Classical Heisenberg spins on the breathing kagome lattice, with J₁, J₂, J₃ and J₄

The infinite breathing kagome lattice has sites (0,0), (2,0), (0,2), repeated with periods (5,0) and (0,5), with metric R² = x² + xy + y². Each site has a classical unit vector S in three dimensions, and H = Σ J Sᵢ·Sⱼ, counting each pair once, with couplings labelled by symmetry class.

class | R² | example | pairs per site
1 | 4 | (0,0) to (2,0) | 1
2 | 9 | (−3,0) to (0,0) | 1
3 | 19 | (−3,0) to (0,2) | 2
4 | 25 | (0,0) to (5,0) | 2

Bound the ground-state energy per site, E₀, for (J₁, J₂, J₃, J₄) = (3, 2, 2, 3), (6, 3, 2, −1), (−6, 3, −2, 5) and (3, −2, −1, −1).

Decimal bounds are rounded outwards (lower ones down, upper ones up). The field that saturates the spins is rounded up, and gaps come from the printed bounds.

The Luttinger–Tisza method relaxes |S| = 1 on every site to ⟨|S|²⟩ = 1 on average. The energy is then a quadratic form in Fourier modes, so E₀ ≥ min λ(k), where λ is the lowest eigenvalue of Λ = ½ Σ J e^(ik·r), summed over the separations r from one sublattice to another. Here k·r = ux + vy, and the sublattices are those of (0,0), (0,2) and (2,0). The nonzero upper entries are
Λ₁₁ = J₄(cos 5u + cos 5v)
Λ₁₂ = (1/2)J₁ e^(2iv) + (1/2)J₂ e^(−3iv) + (1/2)J₃(e^(i(5u−3v)) + e^(i(−5u+2v)))
Λ₁₃ = (1/2)J₁ e^(2iu) + (1/2)J₂ e^(−3iu) + (1/2)J₃(e^(i(2u−5v)) + e^(i(−3u+5v)))
Λ₂₂ = J₄(cos(5u−5v) + cos 5v)
Λ₂₃ = (1/2)J₁ e^(i(2u−2v)) + (1/2)J₂ e^(i(−3u+3v)) + (1/2)J₃(e^(i(2u+3v)) + e^(i(−3u−2v)))
Λ₃₃ = J₄(cos 5u + cos(5u−5v))

Symmetric points of the zone, with some exact eigenvalues, are:
k₁ = (0°, 0°): (4J₄ − J₁ − J₂ − 2J₃)/2 (×2), J₁ + J₂ + 2J₃ + 2J₄
k₂ = (36°, 0°): (2J₃ − J₁ − J₂)/2, and two more
k₃ = (−24°, 24°): (2J₁ − J₂ − 2J₃ − 2J₄)/2, (2J₂ − J₁ − 2J₃ − 2J₄)/2, (4J₃ − J₁ − J₂ − 2J₄)/2

For (3, 2, 2, 3), in terms of each class's mean C = ⟨Sᵢ·Sⱼ⟩, the energy per site is E = 3C₁ + 2C₂ + 4C₃ + 6C₄ ≥ −15. A squared sum of the spins a, b, c, … of a cluster is never negative, and averaging it over the cluster's symmetry images constrains these means. Brackets give the classes of its pairs. Elaborate squares can do better than simple ones, but are listed only where they match the best bound from λ.
On the 4-site cluster a (−3,0), b (0,0), c (2,0), d (0,2) [bc, bd, cd in class 1; ab in 2; ad in 3; ac in 4], L₁ = ⟨|a + b + 2c + d|²⟩ = 7 + 10C₁ + 2C₂ + 2C₃ + 4C₄ ≥ 0.
On the 4-site cluster a (0,−3), b (−3,0), c (2,0), d (0,2) [cd in 1; ab in 2; ac, bd in 3; ad, bc in 4], ⟨|a + b + c + d|²⟩ = 4 + 2C₁ + 2C₂ + 4C₃ + 4C₄, so L₂ = 2 + C₁ + C₂ + 2C₃ + 2C₄ ≥ 0.
On (0,−3), (−5,0), (0,0) [ac in 2; ab in 3; bc in 4], ⟨|b + 2c − a|²⟩ = 6 − 4C₂ − 2C₃ + 4C₄, so L₃ = 3 − 2C₂ − C₃ + 2C₄ ≥ 0. So E + 179/28 = (3/28)L₁ + (27/14)L₂ + (1/14)L₃ + (11/7)(1 + C₄) ≥ 0.
In floating point, λ = 3/2, −6.0760, −9/2 at the symmetric points. The least found is −6.0760, at k₂. A grid of N steps along each reciprocal period misses at most B(2π/N)²/8, where B sums bounds on Λ's second derivatives in those phases. With B = 412/25, the grids N = 8, 64, 8192 (refined only where needed, in interval arithmetic) each have the least λ = −6.0760, and so prove E₀ ≥ −7.4, −6.096, −6.0761, in 0.2 s.
Coplanar spins at azimuth k·r + φ on the site at r (one φ for each sublattice), with k = (24°, −24°), φ = (0°, −72°, 72°), all at polar angle 90° (as whenever none is given), have C = (−1/2, 1, −1/2, −1/2) and E = −9/2. Noncoplanar spins, optimized in the 12-site cell with periods (10,0), (0,10) (directions not listed), have C = (−0.14460, 0.15603, −0.00571, −0.98857) and E ≤ −6.0760. So −6.0761 ≤ E₀ ≤ −6.0760. Relative to the size of the upper bound, the gaps were 147% (bonds), 5.2% (squares) and 0.0016% (Luttinger–Tisza, all from the grid and rounding). The lower bound used only ⟨|S|²⟩ = 1, so it holds for every mode. The uniform mode has eigenvalue 15, so at magnetization M, E ≥ −6.0761 + 21.0761M², and a field h ≥ 42.16, which adds −hM, saturates the spins.

For (6, 3, 2, −1), E = 6C₁ + 3C₂ + 4C₃ − 2C₄ ≥ −15.
On (0,−3), (−3,0), (0,0) [all pairs in class 2], ⟨|a + b + c|²⟩ = 3 + 6C₂, so L₄ = 1 + 2C₂ ≥ 0.
On (0,0), (2,0), (0,2) [all pairs in class 1], ⟨|a + b + c|²⟩ = 3 + 6C₁, so L₅ = 1 + 2C₁ ≥ 0.
On (5,0), (0,2), (2,5) [all pairs in class 3], ⟨|a + b + c|²⟩ = 3 + 6C₃, so L₆ = 1 + 2C₃ ≥ 0. So E + 17/2 = (3/2)L₄ + 3L₅ + 2L₆ + 2(1 − C₄) ≥ 0.
Here λ = −17/2, −5/2, −1 at the symmetric points. The least found is −17/2, at k₁.
Coplanar spins with k = (0°, 0°), φ = (0°, 120°, −120°) have C = (−1/2, −1/2, −1/2, 1) and E = −17/2. So E₀ = −17/2. The gaps were 76% (bonds) and 0 (squares).

For (−6, 3, −2, 5), E = −6C₁ + 3C₂ − 4C₃ + 10C₄ ≥ −23.
On (0,0), (5,0), (0,2) [ac in 1; bc in 3; ab in 4], ⟨|2a + b − c|²⟩ = 6 − 4C₁ − 2C₃ + 4C₄, so L₇ = 3 − 2C₁ − C₃ + 2C₄ ≥ 0.
On a (0,−3), b (−3,0), c (0,0), d (2,0) [cd in 1; ab, ac, bc in 2; ad in 3; bd in 4], L₈ = ⟨|a + 2b + c + d|²⟩ = 7 + 2C₁ + 10C₂ + 2C₃ + 4C₄ ≥ 0.
On the sites of L₂, ⟨|a − b − c + d|²⟩ = 4 − 2C₁ − 2C₂ − 4C₃ + 4C₄, so L₉ = 2 − C₁ − C₂ − 2C₃ + 2C₄ ≥ 0. So E + 395/28 = (41/14)L₇ + (11/28)L₈ + (13/14)L₉ + (5/7)(1 + C₄) ≥ 0.
Here λ = 3, −13, −21/2 at the symmetric points. The least found is −13, at k₂. With B = 654/25, the grids N = 8, 64, 8192 each have the least λ = −13, and so prove E₀ ≥ −15.1, −13.032, −13.0001.
Coplanar spins with k = (24°, −24°), φ = (0°, 48°, −48°) have C = (1, −1/2, −1/2, −1/2) and E = −21/2. Noncoplanar spins, optimized in the 12-site cell with periods (10,0), (0,10) (directions not listed), have C = (0.6364216, −0.4545686, −0.0909265, −0.8181470) and E ≤ −12.9999. So −13.0001 ≤ E₀ ≤ −12.9999. The gaps were 77% (bonds), 8.5% (squares) and 0.0015% (Luttinger–Tisza, all from the grid and rounding).

For (3, −2, −1, −1), E = 3C₁ − 2C₂ − 2C₃ − 2C₄ ≥ −9.
On a (0,−3), b (−3,0), c (0,0), d (2,0), e (0,2) [cd, ce, de in 1; ab, ac, bc in 2; ad, be in 3; ae, bd in 4], L₁₀ = ⟨|c + d + e − a − b|²⟩ = 5 + 6C₁ − 2C₂ − 4C₃ − 4C₄ ≥ 0. So E + 7/2 = (1/2)L₁₀ + (1 − C₂) ≥ 0.
Here λ = −3, −1.7944, −3/2 at the symmetric points. The least found is −3.1875, at k = (10.1°, 4.3°). With B = 186/25, the grids N = 8, 64, 8192 have the least λ = −3.1873, −3.1875, −3.1875, and so prove E₀ ≥ −3.77, −3.1965, −3.1876, in 2 s. The eigenvector there would need |S|² = (1.08, 0.76, 1.16) on the sublattices.
Coplanar spins with k = (9.9°, 4.9°), φ = (0°, 39.6°, 79.2°) have C = (0.38082, 0.82191, 0.51429, 0.82191) and E ≤ −3.1737. So −3.1876 ≤ E₀ ≤ −3.1737. The gaps were 184% (bonds), 10% (squares) and 0.44% (Luttinger–Tisza).